Closed-form bounds for cyclooctatetraene in the Hubbard model

The molecule is C₈H₈, with the SMILES C1=CC=CC=CC=C1. Its eight carbons, numbered in that order, have one π orbital each, and the eight bonds are 1–2–…–8 and 1–8. The Hamiltonian is H = −t Σ hᵢⱼ + U Σ nᵢ↑nᵢ↓, where hᵢⱼ = Σσ (c†ᵢσ cⱼσ + h.c.) hops along a bond. Here t = 1 and U = 3, so energies are in units of t.

We bracket E₀, the lowest energy of this finite lattice model with eight π electrons, from the bond graph and its spectrum. Working figures are rounded, while bounds come from interval arithmetic.

Bounds are rounded outwards (lower ones down, upper ones up), and working figures to the nearest. Gaps and percentages come from the printed bounds, and a percentage after “at least” is rounded down.

The graph is bipartite, with the four atoms 1, 3, 5 and 7 on one sublattice and four on the other, so by Lieb's theorem the ground state has spin 0. Its adjacency matrix A has two zero eigenvalues, and the others are ±x, where y = x² solves y³ − 8y² + 20y − 16 = 0. So x = 2 and 1.4142 (twice). Dropping the repulsion gives E₀ ≥ −2Σx ≥ −9.657.

Langer and Mattis's bound splits H − 6 by spin, into two copies of Tσ + 0.75Σsᵢ(nᵢσ − ½), where Tσ is one spin's hopping and sᵢ = 2nᵢ,−σ − 1 = ±1 is conserved. With s the diagonal matrix of those signs, each is at least −½tr√(A² + 0.5625 − 0.75(As + sA)). Changing sign on one sublattice reverses only the last term, so by concavity it can be dropped:
E₀ ≥ 6 − tr√(A² + 0.5625) ≈ 6 − 2(2.1360 + 2×1.6008) − 2×0.75 = −6.1752, and the certified bound is E₀ ≥ −6.176.

Counting closed walks avoids the eigenvalues. From tr A² = 16, Jensen's inequality gives E₀ ≥ 6 − 8√(2 + 0.5625) ≥ −6.807. The graph has eight bonds, eight two-bond paths and eight three-bond paths, so tr A⁴ = 2×8 + 4×8 = 48 and tr A⁶ = 2×8 + 12×8 + 6×8 = 160. The Gauss rule with these moments of y = x² has nodes at the roots of y² − 4y + 2, 0.586 and 3.414, with weights 4.000 and 4.000. It can only overestimate √(y + 0.5625), whose fourth derivative is negative, so E₀ ≥ −6.264, which recovers 86% of the 0.631 that Jensen lost.

For upper bounds, let the two spins fill the negative levels of −A with opposite staggered potentials ±Δ. At Δ = 1, with ω = √(x² + Δ²), each eigenvalue ±x contributes −x²/ω to the hopping energy and Δ/ω to the total staggered moment.

x | eigenvalues | ω | x²/ω | Δ/ω
2.0000 | 2 | 2.236 | 1.789 | 0.447
1.4142 | 4 | 1.732 | 1.155 | 0.577
0.0000 | 2 | 1.000 | 0.000 | 1.000

The hopping energy is −8.198, and the moment per atom is m = 0.6503. Each atom's double occupancy is (1 − mᵢ²)/4, and uneven moments only lower the total, so this spin-density wave's repulsion is at most 6(1 − m²) ≈ 3.463, and E₀ ≤ −4.735.

A product of singlets puts the two-electron ground state on 1–8, 2–3, 4–5 and 6–7 (1.5 − √6.25 = −1.0000 each). The other four bonds average to zero, so E₀ ≤ −4.000.

With the spin-density wave, −6.176 ≤ E₀ ≤ −4.735, a gap of 30% of that state's binding energy from separate atoms. A Lanczos vector over 4900 determinants reaches −5.466, so at least 50% of that gap is on the upper side. Redoing the closed-form constructions at other U gives (with a dash where no state binds by more than 1):

U | E₀ ≥ | ≤ spin-density wave | ≤ product of singlets | gap to the best of these
0.5 | −8.937 | −8.727 | −7.062 | 2.4%
1 | −8.276 | −7.819 | −6.246 | 5.8%
2 | −7.124 | −6.125 | −4.944 | 16%
4 | −5.401 | −3.747 | −3.313 | 44%
8 | −3.455 | −1.968 | −1.888 | 76%
16 | −1.915 | −0.996 | −0.984 | –